Two-electron density-matrix bounds for tropone (C₇H₆O), (12e, 12o)

The model geometry is planar C2v, with these bond lengths in Å: C1–O 1.23; C1–C2, C1–C7 1.46; C2–C3, C6–C7 1.35; C3–C4, C5–C6 1.42; C4–C5 1.36; C2–H1, C7–H6 1.08; C3–H2, C6–H5 1.08; C4–H3, C5–H4 1.08. Angles: C7–C1–C2 121°, C3–C2–C1 131°, H1–C2–C1 111°, H2–C3–C2 116°, H3–C4–C3 115°. H is the Coulomb Hamiltonian of 12 electrons in the 12 natural orbitals of a ¹A₁ CASSCF/6-31G solution, with 22 inner orbitals (12 a₁, 1 a₂, 1 b₁, 8 b₂) kept full. This finite model is defined by its integrals in double precision, and its lower bounds say nothing about the continuum.

Orbitals (C2v labels; main atomic weights):
1 (a₁): σ(C1–C2, C1–C7); C1/C2/C7 2p 43%, C2/C7 2s 22%, C1 2s 21%
2 (b₂): σ(C–C, C–H); H1/H6 1s 31%, C2/C7 2p 30%, C2/C7 2s 24%
3 (a₁): σ(C–C, C–H); C2/C7 2p 51%, H1/H6 1s 30%
4 (b₂): σ(C1–C2, C1–C7); C2/C7 2p 50%, C1 2p 32%
5 (b₁): π(C–C); C2/C7 2p 55%, C1 2p 21%
6 (b₁): π(C1–O); O 2p 66%, C1 2p 21%
7 (b₁): π*(C1–O); C1 2p 52%, O 2p 32%
8 (a₂): π*(C2–C3, C6–C7); C2/C7 2p 62%, C3/C6 2p 22%
9 (a₁): σ*(C1–C2, C1–C7); C1/C2/C7 2p 34%, C1 2s 31%, C2/C7 2s 25%
10 (b₂): σ*(C2–H1, C7–H6); H1/H6 1s 54%, C2/C7 2p 34%
11 (a₁): σ*(C2–H1, C7–H6); H1/H6 1s 49%, C2/C7 2p 35%
12 (b₂): σ*(C1–C2, C1–C7); C1 2p 47%, C2/C7 2p 24%

The determinant Φ with occupations |222222000000⟩ lies at −343.2487 hartree. E is H's lowest singlet eigenvalue, in millihartree (mEh) from there, and −E will be called the correlation energy. How closely does each positivity condition bound E, and what does it forbid?

Energy bounds are rounded outwards (lower ones down, upper ones up). The gaps and percentages that follow come from the printed numbers, and are rounded down where marked ≥.

⟨H⟩ is linear in the one- and two-electron density matrices (the moments), so its minimum under conditions that every state obeys is a lower bound, here certified in interval arithmetic. The minimizing moments are called the optimum. With annihilators a, occupations n = a†a and their total N, ⟨B†B⟩ ≥ 0 for any linear combination B of monomials aa (D), a†a† (Q) or a†a (G). For aaa (T1) or a†aa (T2), the three-electron terms cancel in ⟨B†B + BB†⟩ ≥ 0. The moments are spin-invariant, and obey the sum rules ⟨X(N − 12)⟩ = ⟨XS_z⟩ = 0 for X = 1 or a†a. So the 12 electrons form 21 singlet and 45 triplet pairs, as do the 12 holes. The 1,449 distinct moments fill blocks of these sizes.
operators | A₁ | A₂ | B₁ | B₂
D, Q, spin 0 | 27 | 16 | 16 | 19
D, Q, spin 1 | 15 | 16 | 16 | 19
G, spin 0 | 42 | 32 | 32 | 38
G, spin 1 | 42 | 32 | 32 | 38
T1, spin 1/2 | 148 | 137 | 139 | 148
T1, spin 3/2 | 52 | 63 | 53 | 52
T2, spin 1/2 | 448 | 412 | 420 | 448
T2, spin 3/2 | 200 | 200 | 192 | 200

H couples Φ by V = 163 mEh to a function with occupations |222220200000⟩ that lies Δ = 775 above it, so those two alone reach about Δ/2 − √(V² + Δ²/4) = −33. Full CI (57,008 ¹A₁ functions) gives a state Ψ with the leading weights |222222000000⟩ 0.907, |222220200000⟩ 0.035, |222202020000⟩ 0.0078, |211222000110⟩ 0.0032, |222112011000⟩ 0.0030, |221122000110⟩ 0.0026 and occupations 1.985, 1.982, 1.979, 1.974, 1.966, 1.920, 0.083, 0.032, 0.024, 0.019, 0.019, 0.016. Ψ proves E ≤ −131.104 and is numerically exact, so a lower bound's gap to that is its own slack. Among cheaper upper bounds, CISD (193 functions) gives −121.9, CISDT (1,523 functions) gives −122.9 and CISDTQ (7,174 functions) gives −130.79.

In the ladder, Pauli caps each spin orbital at one electron. An eigenvalue is the least value of a condition's mean square over B with coefficients of norm 1, and the last column has those below −10⁻⁵ of the next two conditions, at each optimum.
conditions | E ≥ | gap | gap over −E | seconds | eigenvalues
D | −11461 | 11329.896 | 8642% | 1.5 | Q −4.9, G −29
D+Pauli | −7051 | 6919.896 | 5278% | 1.6 | Q −1.0, G −9.9
DQ | −3024 | 2892.896 | 2207% | 1.6 | G −5.0, T1 −0.50
DG | −163.0 | 31.896 | 24% | 2.0 | Q −0.045, T1 −0.044
DQG | −155.4 | 24.296 | 19% | 2.0 | T1 −0.012, T2 −0.024
DQG+T1 | −140.24 | 9.136 | 7.0% | 5.5 | T2 −0.0068
DQG+T2 | −131.617 | 0.513 | 0.39% | 57 | T1 −0.00007
DQG+T1+T2 | −131.613 | 0.509 | 0.39% | 61 | –

D alone lets orbital 2 [σ(C–C, C–H)] hold 5.40 electrons, and Pauli closes 39% of the D gap.

The D+Pauli optimum violates Q, for example on orbitals 2, 3 [σ(C–C, C–H)]. For B = a†₂↑a†₃↑, B†B = (1−n₂↑)(1−n₃↑) = 1 − n₂↑ − n₃↑ + n₂↑n₃↑ has the rounded mean 0.000 in Ψ, but −0.961 in that optimum. In all, Q closes 58% of the D+Pauli gap. Imposing this inequality alone gives E ≥ −6960, or 2.3% of the gain from Q. All of Q on these 2 orbitals gives E ≥ −6941, or 2.7% of that gain.

The DQ optimum violates G, for example on orbitals 3 [σ(C–C, C–H)] and 9 [σ*(C1–C2, C1–C7)]. For B = a†₃↑a₉↑, B†B = (1−n₃↑)n₉↑ = n₉↑ − n₃↑n₉↑ has the mean 0.002 in Ψ, but −1.833 in that optimum. In all, G closes 99.2% of the DQ gap. Imposing this inequality alone gains next to nothing. All of G on these 2 orbitals gains next to nothing.

The DG optimum violates Q, for example on orbitals 6 [π(C1–O)] and 7 [π*(C1–O)]. Take B₁ = a†₇↑a†₇↓ and B₂ = a†₆↑a†₆↓.
rounded mean of | Ψ | DG
B₁†B₁ = (1−n₇↑)(1−n₇↓) = 1 − n₇↑ − n₇↓ + n₇↑n₇↓ | 0.956 | 0.946
B₂†B₂ = (1−n₆↑)(1−n₆↓) = 1 − n₆↑ − n₆↓ + n₆↑n₆↓ | 0.037 | 0.036
B₁†B₂ = a₇↓a₇↑a†₆↑a†₆↓ = a†₆↑a†₆↓a₇↓a₇↑ | −0.187 | −0.198
In the last column the cross term's size exceeds the Cauchy–Schwarz limit √(0.946×0.036) = 0.185. For B = B₁ + 4B₂, ⟨B†B⟩ = 0.946 + 16×0.036 − 8×0.198 = −0.062, against 0.052 in Ψ. In all, Q closes 24% of the DG gap. Imposing this 2×2 block alone gains next to nothing. All of Q on these 2 orbitals gives E ≥ −162.1, or 12% of the gain from Q.

The DQG optimum violates T1, for example on orbitals 5 [π(C–C)], 6 [π(C1–O)] and 7 [π*(C1–O)]. For B = a₇↑a₆↑a₅↑ (braces are anticommutators), {B†, B} = n₅↑n₆↑n₇↑ + (1−n₅↑)(1−n₆↑)(1−n₇↑) = 1 − n₅↑ − n₆↑ − n₇↑ + n₅↑n₆↑ + n₅↑n₇↑ + n₆↑n₇↑ has the mean 0.001 in Ψ, but −0.003 in that optimum. In all, T1 closes 62% of the DQG gap. Imposing this inequality alone gains next to nothing. All of T1 on these 3 orbitals gives E ≥ −155.0, or 2.6% of the gain from T1.

The DQG optimum violates T2, for example on orbitals 6 [π(C1–O)], 7 [π*(C1–O)] and 8 [π*(C2–C3, C6–C7)]. Take B₁ = a†₆↓a₈↑a₇↓ and B₂ = a†₇↑a₈↑a₆↑.
rounded mean of | Ψ | DQG
{B₁†, B₁} = (1−n₆↓)n₇↓n₈↑ + n₆↓(1−n₇↓)(1−n₈↑) = n₆↓ − n₆↓n₇↓ − n₆↓n₈↑ + n₇↓n₈↑ | 0.943 | 0.957
{B₂†, B₂} = n₆↑(1−n₇↑)n₈↑ + (1−n₆↑)n₇↑(1−n₈↑) | 0.051 | 0.036
{B₁†, B₂} = [n₈↑ + (1−n₈↑)]a†₇↑a†₇↓a₆↓a₆↑ = a†₇↑a†₇↓a₆↓a₆↑ | −0.187 | −0.194
In the last column the cross term's size exceeds the Cauchy–Schwarz limit √(0.957×0.036) = 0.186. For B = B₁ + 5B₂, ⟨B†B + BB†⟩ = 0.957 + 25×0.036 − 10×0.194 = −0.083, against 0.348 in Ψ. In all, T2 closes 98% of the DQG gap. Imposing this 2×2 block alone gains next to nothing. All of T2 on these 3 orbitals gives E ≥ −155.2, or 0.8% of the gain from T2.

The DQG+T1 optimum violates T2, for example on orbitals 3 [σ(C–C, C–H)], 5 [π(C–C)], 7 [π*(C1–O)] and 9 [σ*(C1–C2, C1–C7)]. Take B₁ = a†₇↓a₅↑a₃↑ and B₂ = a†₇↓a₉↑a₇↑.
rounded mean of | Ψ | DQG+T1
{B₁†, B₁} = n₃↑n₅↑(1−n₇↓) + (1−n₃↑)(1−n₅↑)n₇↓ = n₇↓ + n₃↑n₅↑ − n₃↑n₇↓ − n₅↑n₇↓ | 0.93449 | 0.93996
{B₂†, B₂} = n₇↑(1−n₇↓)n₉↑ + (1−n₇↑)n₇↓(1−n₉↑) | 0.00192 | 0.00037
{B₁†, B₂} = [(1−n₇↓) + n₇↓]a†₃↑a†₅↑a₉↑a₇↑ = a†₃↑a†₅↑a₉↑a₇↑ | −0.01157 | −0.02061
In the last column the cross term's size exceeds the Cauchy–Schwarz limit √(0.93996×0.00037) = 0.01865. For B = B₁ + 36B₂, ⟨B†B + BB†⟩ = 0.93996 + 1296×0.00037 − 72×0.02061 = −0.06444, against 2.58977 in Ψ. In all, T2 closes 94% of the DQG+T1 gap. Imposing this 2×2 block alone gains next to nothing. All of T2 on these 4 orbitals gains next to nothing.

The optima's moments, here and above, are uncertified. In this selection, n with no arrow counts both spins, and S is an orbital's spin.
rounded mean of | Ψ | DQG+T1+T2 | DQG+T1 | DQG | DQ
n₁ | 1.985 | 1.985 | 1.983 | 1.978 | 1.000
n₂ | 1.982 | 1.982 | 1.980 | 1.978 | 1.000
n₃ | 1.979 | 1.979 | 1.976 | 1.976 | 1.000
n₄ | 1.974 | 1.973 | 1.967 | 1.972 | 1.000
n₅ | 1.966 | 1.966 | 1.965 | 1.955 | 1.000
n₆ | 1.920 | 1.920 | 1.916 | 1.909 | 1.000
n₇ | 0.083 | 0.084 | 0.087 | 0.089 | 1.000
n₈ | 0.032 | 0.033 | 0.040 | 0.048 | 1.000
n₉ | 0.024 | 0.024 | 0.026 | 0.027 | 1.000
n₁₀ | 0.019 | 0.019 | 0.021 | 0.023 | 1.000
n₁₁ | 0.019 | 0.019 | 0.019 | 0.022 | 1.000
n₁₂ | 0.016 | 0.017 | 0.018 | 0.023 | 1.000
a†₇↑a†₇↓a₆↓a₆↑ | −0.187 | −0.188 | −0.190 | −0.194 | 0.300
a†₈↑a†₈↓a₅↓a₅↑ | −0.091 | −0.091 | −0.095 | −0.101 | −0.236
a†₁₂↑a†₁₂↓a₄↓a₄↑ | −0.043 | −0.044 | −0.048 | −0.055 | −0.066
S₁₀·S₁₁ | −0.005 | −0.005 | −0.005 | −0.005 | −0.031
S₅·S₈ | −0.004 | −0.004 | −0.005 | −0.006 | 0.012

So −131.613 ≤ E ≤ −131.104. CISD provably holds at least 121.9/155.4 ≥ 78.4% of the correlation energy by DQG, and 121.9/131.613 ≥ 92.6% by DQG+T1+T2.